Ground-state energy in 4 dimensions of matter with the Riesz repulsion 1/r¹²

Identical classical particles lie in 4 dimensions at mean density 1, with the pair energy v(r) = 1/r¹². Bound e₀, the infimum of the energy per particle e over all periodic configurations, with any cell and any number of particles in it.

Bounds are rounded outwards (lower ones down, upper ones up). Gaps come from the printed bounds.

The potential is a mixture of Gaussians, v = ∫ exp(−τr²) dμ with dμ = τ⁵ dτ/Γ(6). Each is positive and has a positive transform, so it contributes at least the larger of 0 and [(π/τ)² − 1]/2. So split v at τ = π into the narrow part s = Γ(6, πr²)/(Γ(6) r¹²) and the wide part w, with ŵ(k) = ∫₀^π (π/τ)² exp(−π²k²/τ) dμ. Poisson summation gives
e = b + ½ Σ n s(r) + ½ Σ m ŵ(k),
where n is the mean number of partners at distance r, m ≥ 0 is the Bragg intensity at |k| > 0 (1 for each reciprocal vector of a lattice), and transforms use exp(−2πik·x). Both sums are nonnegative, as in Onsager's argument, so e₀ ≥ b = [ŵ(0) − w(0)]/2 ≈ (2.00289 − 1.33526)/2, which rounds down to 0.33381.

Crystals, with both sums taken over all shells and their tails bounded:
crystal | first two r (n) | ½ Σ n s | first two k (m) | ½ Σ m ŵ | e, at most
D₄ | 1.189 (24), 1.682 (24) | 1.0719 | 1.189 (24), 1.682 (24) | 0.1272 | 1.5330
A₄ | 1.156 (20), 1.636 (30) | 1.3217 | 1.094 (10), 1.34 (20) | 0.1418 | 1.7974
A₄* | 1.094 (10), 1.34 (20) | 1.55458 | 1.156 (20), 1.636 (30) | 0.13979 | 2.0282
ℤ⁴ | 1 (8), 1.414 (24) | 3.6819 | 1 (8), 1.414 (24) | 0.1998 | 4.2156

The sums can't both be small. For any radial Schwartz function g, Σ n g(r) − Σ m ĝ(k) = ĝ(0) − g(0), so g ≤ s and ĝ ≥ −ŵ give Cohn and Kumar's bound e₀ ≥ b + [ĝ(0) − g(0)]/2. One shell, the same in r and k, satisfies this identity for every cubic in x = πr² times e⁻ˣ if x² − 6x + 6 = 0 and n = m = eˣ/(x − 1). The larger root is x = 4.732, so r = 1.2273 and n = 30.42. A cubic can thus gain at most (30.42/2)(0.05676 + 0.007615), which rounds up to 0.980. With x = πr² and y = πk², the transform takes x, x², x³ times e⁻ˣ to 2 − y, 6 − 6y + y², 24 − 36y + 12y² − y³ times e⁻ʸ. So
g = (3.93 + 0.729x + 0.749x² − 0.168x³) e⁻ˣ has
ĝ = (5.85 + 0.825y − 1.267y² + 0.168y³) e⁻ʸ.
Interval arithmetic proves both inequalities for this pair, which gains 0.96: e₀ ≥ 1.29.

Optimized polynomials, verified in the same way. Gaps are relative to the upper bound. The shells (uncertified) are the first with a weight over 0.001 in the relaxed optimum, the cheapest n, m ≥ 0 that obey Poisson's formula to that degree. No configuration need have them.
degree | r (n) | k (m) | lower bound | gap | seconds
3 | 1.227 (30.4) | 1.227 (30.4) | 1.312 | 14% | 0.04
7 | 1.207 (26.9), 1.937 (101) | 1.206 (26.9), 1.938 (101) | 1.431 | 6.7% | 0.06
11 | 1.204 (26.5), 1.904 (83.1) | 1.204 (26.5), 1.904 (83.1) | 1.4438 | 5.8% | 0.07
19 | 1.204 (26.4), 1.891 (76.1) | 1.204 (26.4), 1.891 (76.1) | 1.4475 | 5.6% | 0.1
31 | 1.204 (26.4), 1.89 (75.7) | 1.204 (26.4), 1.89 (75.7) | 1.4476 | 5.6% | 0.1
So 1.4476 ≤ e₀ ≤ 1.5330.

On the D₄ crystal, the slack n (s − g)/2 or m (ŵ + ĝ)/2 of the last g is shared as 7.8% at r = 1.189, 42.1% at r = 1.682, 6.7% at r = 2.06, 3.2% at k = 1.189, 33.4% at k = 1.682, 6.1% at k = 2.06 and 0.7% farther out.

With the g of degree 31, Σ n (s − g) is at most twice the gap of 0.0854 in any configuration at least as good as the best crystal here. For r ≤ 0.95, s − g ≥ 1.1, so a particle averages at most 0.16 partners there, where an ideal gas has 4.0. For r ≤ 1.1, s − g ≥ 0.053, so a particle averages at most 3.3 partners there, where an ideal gas has 7.2.